A wire network of eight cells at flux 3/8 per square

· 1 · · · ·
2 3 3 3 4 5
6 6 6 7 8 ·

Equal digits mark the unit squares of one cell, and thin wires follow the cells' outlines. With f = 3/8 flux quanta per square, bound the lowest eigenvalue λ of (−i d/ds − a)², where a is the vector potential along a wire and junctions are Kirchhoff. In a superconductor, λ sets the Little–Parks shift of Tc.

Bounds are rounded outwards (lower ones down, upper ones up). Percentages come from the printed bounds.

From the picture's lower left corner, the junctions are at A(1, 2), B(2, 2), C(4, 2), D(5, 2), E(0, 1), F(1, 1), G(3, 1), H(4, 1), I(5, 1), J(3, 0), K(4, 0). A ring of length P whose flux is δ from an integer costs at least (2πδ/P)². Share out each wire's kinetic energy among rings:

cells enclosed | wires | P | flux | level | share | share×level ≥
1 | AB AB′ | 4 | 3/8 | 9π²/256 | 1/4 | 0.0867
2 | AE AF EF | 4 | 3/8 | 9π²/256 | 1/4 | 0.0867
4 | CD CH DI HI | 4 | 3/8 | 9π²/256 | 1/4 | 0.0867
5 | DI DI′ | 4 | 3/8 | 9π²/256 | 1/4 | 0.0867
7 | GH GJ HK JK | 4 | 3/8 | 9π²/256 | 1/4 | 0.0867
8 | HI HK IK | 4 | 3/8 | 9π²/256 | 1/4 | 0.0867
2, 3 | AB AE BC CH EF FG GH | 10 | 3/2 | π²/100 | 1/4 | 0.0246
2, 6 | AE AF EJ FG GJ | 10 | 3/2 | π²/100 | 1/4 | 0.0246
3, 4 | AB AF BC CD DI FG GH HI | 10 | 3/2 | π²/100 | 1/4 | 0.0246
6, 7 | EF EJ FG GH HK JK | 10 | 3/2 | π²/100 | 1/4 | 0.0246
3, 6, 7 | AB AF BC CH EF EJ HK JK | 12 | 21/8 | π²/256 | 1/4 | 0.0096
1, 2, 3, 4, 5, 6, 7, 8 | AB′ AE BC CD DI′ EJ IK JK | 18 | 9/2 | π²/324 | 1/4 | 0.0076

No wire's shares may exceed 1 in all, and each wire collects share×level from every ring through it. The phase θ is for later.

wire | cells beside it | ℓ | θ = 2πf∫x dy | share used | cost per probability
AB | 1, 3 | 1 | 0 | 1 | 0.0867 + 0.0246 + 0.0246 + 0.0096 = 0.1455
AB′ | 1 | 3 | −3π/4 | 1/2 | 0.0867 + 0.0076 = 0.0943
AE | 2 | 2 | 0 | 1 | 0.0867 + 0.0246 + 0.0246 + 0.0076 = 0.1435
AF | 2, 3 | 1 | −3π/4 | 1 | 0.0867 + 0.0246 + 0.0246 + 0.0096 = 0.1455
BC | 3 | 2 | 0 | 1 | 0.0246 + 0.0246 + 0.0096 + 0.0076 = 0.0664
CD | 4 | 1 | 0 | 3/4 | 0.0867 + 0.0246 + 0.0076 = 0.1189
CH | 3, 4 | 1 | −3π | 3/4 | 0.0867 + 0.0246 + 0.0096 = 0.1209
DI | 4, 5 | 1 | −15π/4 | 3/4 | 0.0867 + 0.0867 + 0.0246 = 0.1980
DI′ | 5 | 3 | −9π/2 | 1/2 | 0.0867 + 0.0076 = 0.0943
EF | 2, 6 | 1 | 0 | 1 | 0.0867 + 0.0246 + 0.0246 + 0.0096 = 0.1455
EJ | 6 | 4 | 0 | 1 | 0.0246 + 0.0246 + 0.0096 + 0.0076 = 0.0664
FG | 3, 6 | 2 | 0 | 1 | 0.0246 + 0.0246 + 0.0246 + 0.0246 = 0.0984
GH | 3, 7 | 1 | 0 | 1 | 0.0867 + 0.0246 + 0.0246 + 0.0246 = 0.1605
GJ | 6, 7 | 1 | −9π/4 | 1/2 | 0.0867 + 0.0246 = 0.1113
HI | 4, 8 | 1 | 0 | 3/4 | 0.0867 + 0.0867 + 0.0246 = 0.1980
HK | 7, 8 | 1 | −3π | 1 | 0.0867 + 0.0867 + 0.0246 + 0.0096 = 0.2076
IK | 8 | 2 | −15π/4 | 1/2 | 0.0867 + 0.0076 = 0.0943
JK | 7 | 1 | 0 | 1 | 0.0867 + 0.0246 + 0.0096 + 0.0076 = 0.1285

The cheapest wire bounds the whole, so λ ≥ 0.0664, set by BC and EJ. From above, London's trial state has constant modulus. If its phase winds (0, 0, 1, 1, 0, 1, 1, 0) times around the cells, its loop currents 2πj obey Kirchhoff's equations, with lengths as resistances and winding − flux as the source:

4j₁ − j₃ = −3/8
4j₂ − j₃ − j₆ = −3/8
−j₁ − j₂ + 8j₃ − j₄ − 2j₆ − j₇ = 1 − 9/8
−j₃ + 4j₄ − j₅ − j₈ = 1 − 3/8
−j₄ + 4j₅ = −3/8
−j₂ − 2j₃ + 8j₆ − j₇ = 1 − 9/8
−j₃ − j₆ + 4j₇ − j₈ = 1 − 3/8
−j₄ − j₇ + 4j₈ = −3/8

Thus j ≈ (−0.0958, −0.0987, −0.0081, 0.1331, −0.0605, −0.0118, 0.1452, −0.0242), and Σj×(right side) ≈ 0.2811. Times 4π², over the total length 29, this gives λ ≤ 0.3827. The windings (0, 0, 2, 0, 0, 1, 0, 1) give the next-lowest value, 0.3926.

Solving on each wire gives an exact count. The levels below k² number Σ⌊kℓ/π⌋ plus the negative pivots of the Hermitian matrix with diagonal Σ cot kℓ and off-diagonals −Σexp(iθ)/sin kℓ.

Here every kℓ is below π, so only the pivots count.

k | pivots, A to K | count
0.4578 | 5.03, 2.42, 4.17, 3.03, 2.12, 1.95, 4.01, 5.09, 3.56, 0.834, 0.0096 | 0
0.4579 | 5.03, 2.42, 4.17, 3.03, 2.12, 1.95, 4.01, 5.09, 3.56, 0.830, −0.0034 | 1

The count gives 0.209580 ≤ λ ≤ 0.209673. The rings reach 32% of that upper bound, and London's exceeds it by 83%.

The three methods at this and other fields:

flux f | rings' bound, best shares | λ | London's bound | windings
1/20 | 0.0163 | 0.0297 to 0.0298 | 0.0306 | (0, 0, 0, 0, 0, 0, 0, 0)
1/10 | 0.0389 | 0.0794 to 0.0795 | 0.0976 | (0, 0, 1, 0, 0, 0, 0, 0)
1/5 | 0.0614 | 0.126 to 0.127 | 0.143 | (0, 0, 1, 0, 0, 1, 0, 0)
3/10 | 0.0503 | 0.158 to 0.159 | 0.283 | (0, 0, 1, 1, 0, 1, 0, 0)
3/8 | 0.0686 | 0.209580 to 0.209673 | 0.383 | (0, 0, 1, 1, 0, 1, 1, 0)
2/5 | 0.0521 | 0.223 to 0.224 | 0.395 | (0, 0, 1, 1, 0, 1, 1, 0)
1/2 | 0.106 | 0.259 to 0.260 | 0.440 | (0, 0, 2, 0, 1, 2, 0, 1)